A waveguide of width 4 with one bulge

x | 0 | 1 | 3 | 7 | 13 | 15 | 17 | 21 | 23 | 25
ceiling | 4 | 2 | 2 | 5 | 3 | 1 | 1 | 3 | 3 | −1
floor | 0 | −1 | 0 | 1 | 0 | −1 | −3 | −3 | −4 | −5

Two hard walls run straight between these heights, and level beyond them. Bound the eigenvalues λₙ of −∇² below the continuum.

Bounds are rounded outwards (lower ones down, upper ones up), and all levels with the potential V are rounded down. Gaps and percentages come from the printed numbers.

The continuum's edge is π²/16 = 0.6168503. A cross-section of width w costs at least V = π²/w², so the lowest level of −f″ + Vf is a lower bound. Trial states f(x) times the local transverse ground state instead see W = V + (π²(a² + ab + b²)/3 + (a − b)²/4)/w², where a and b are the floor's and ceiling's slopes. So every level of −f″ + Wf is an upper bound (Born–Huang).

x | w | a, b | Ww²
0 to 1 | 4 to 3 | −1, −2 | 10π²/3 + 1/4 = 33.15
1 to 3 | 3 to 2 | 1/2, 0 | 13π²/12 + 1/16 = 10.75
3 to 7 | 2 to 4 | 1/4, 3/4 | 61π²/48 + 1/16 = 12.61
7 to 13 | 4 to 3 | −1/6, −1/3 | 115π²/108 + 1/144 = 10.52
13 to 15 | 3 to 2 | −1/2, −1 | 19π²/12 + 1/16 = 15.69
15 to 17 | 2 to 4 | −1, 0 | 4π²/3 + 1/4 = 13.41
17 to 21 | 4 to 6 | 0, 1/2 | 13π²/12 + 1/16 = 10.75
21 to 23 | 6 to 7 | −1/2, 0 | 13π²/12 + 1/16 = 10.75
23 to 25 | 7 to 4 | −1/2, −2 | 11π²/4 + 9/16 = 27.70

At the energy edge − κ², the solution that decays on the left starts with f′/f = κ. By Sturm, a level lies lower exactly if f has a node or ends with f′/f < −κ. In unit steps, integrate with each step's least V at κ = 0.53, and with its largest W at κ = 0.29. The integration carries unrounded values.

to x | w there | least V | f′/f | largest W | f′/f
1 | 3 | 0.617 | 0.530 | 3.683 | 1.703
2 | 5/2 | 1.097 | 0.801 | 1.721 | 1.145
3 | 2 | 1.579 | 1.076 | 2.689 | 1.449
4 | 5/2 | 1.579 | 1.111 | 3.151 | 1.611
5 | 3 | 1.097 | 0.910 | 2.017 | 1.248
6 | 7/2 | 0.806 | 0.736 | 1.401 | 0.975
7 | 4 | 0.617 | 0.593 | 1.029 | 0.762
8 | 23/6 | 0.617 | 0.551 | 0.716 | 0.544
9 | 11/3 | 0.672 | 0.570 | 0.782 | 0.515
10 | 7/2 | 0.734 | 0.613 | 0.858 | 0.552
11 | 10/3 | 0.806 | 0.666 | 0.946 | 0.617
12 | 19/6 | 0.888 | 0.725 | 1.049 | 0.693
13 | 3 | 0.984 | 0.788 | 1.168 | 0.775
14 | 5/2 | 1.097 | 0.857 | 2.510 | 1.358
15 | 2 | 1.579 | 1.084 | 3.922 | 1.827
16 | 3 | 1.097 | 0.906 | 3.352 | 1.684
17 | 4 | 0.617 | 0.636 | 1.490 | 1.055
18 | 9/2 | 0.487 | 0.486 | 0.672 | 0.591
19 | 5 | 0.395 | 0.368 | 0.531 | 0.371
20 | 11/2 | 0.326 | 0.262 | 0.430 | 0.191
21 | 6 | 0.274 | 0.157 | 0.356 | 0.002
22 | 13/2 | 0.234 | 0.044 | 0.299 | −0.251
23 | 7 | 0.201 | −0.093 | 0.255 | −0.774
24 | 11/2 | 0.201 | −0.259 | 0.916 | −1.387
25 | 4 | 0.326 | −0.363 | 1.731 | node

The first ends above −0.53 with no node, so no level is below 0.3359. The second has a node, so λ₁ ≤ 0.5328. These and finer steps give these levels, where with V only the first is a bound:

step | levels with V | with W
1 | 0.3462, 0.6004 | 0.5266
1/4 | 0.3697 | 0.4859
1/32 | 0.3777 | 0.4757

Cutting off a lead 1.5 widths down with a Robin wall of coefficient κ leaves a tail that costs at least its threshold minus κ². So λₙ is at least the smaller of that and the cut region's n-th level, which finite elements bound by Lehmann–Goerisch. The same functions, with tails that decay at the rate κ, give upper bounds. Binding is the edge minus the upper bound.

n | κ | lower | upper | binding/edge | gap/binding
1 | 0.3999 | 0.456842 | 0.456844 | 25.9% | 0.0012%

Neumann cuts at x = 0 and 25 leave level 2 at or above 0.7499, so exactly one level lies below the edge. Of the binding energy of λ₁, in steps of 1/32, V gives 149%, and W gives 88%.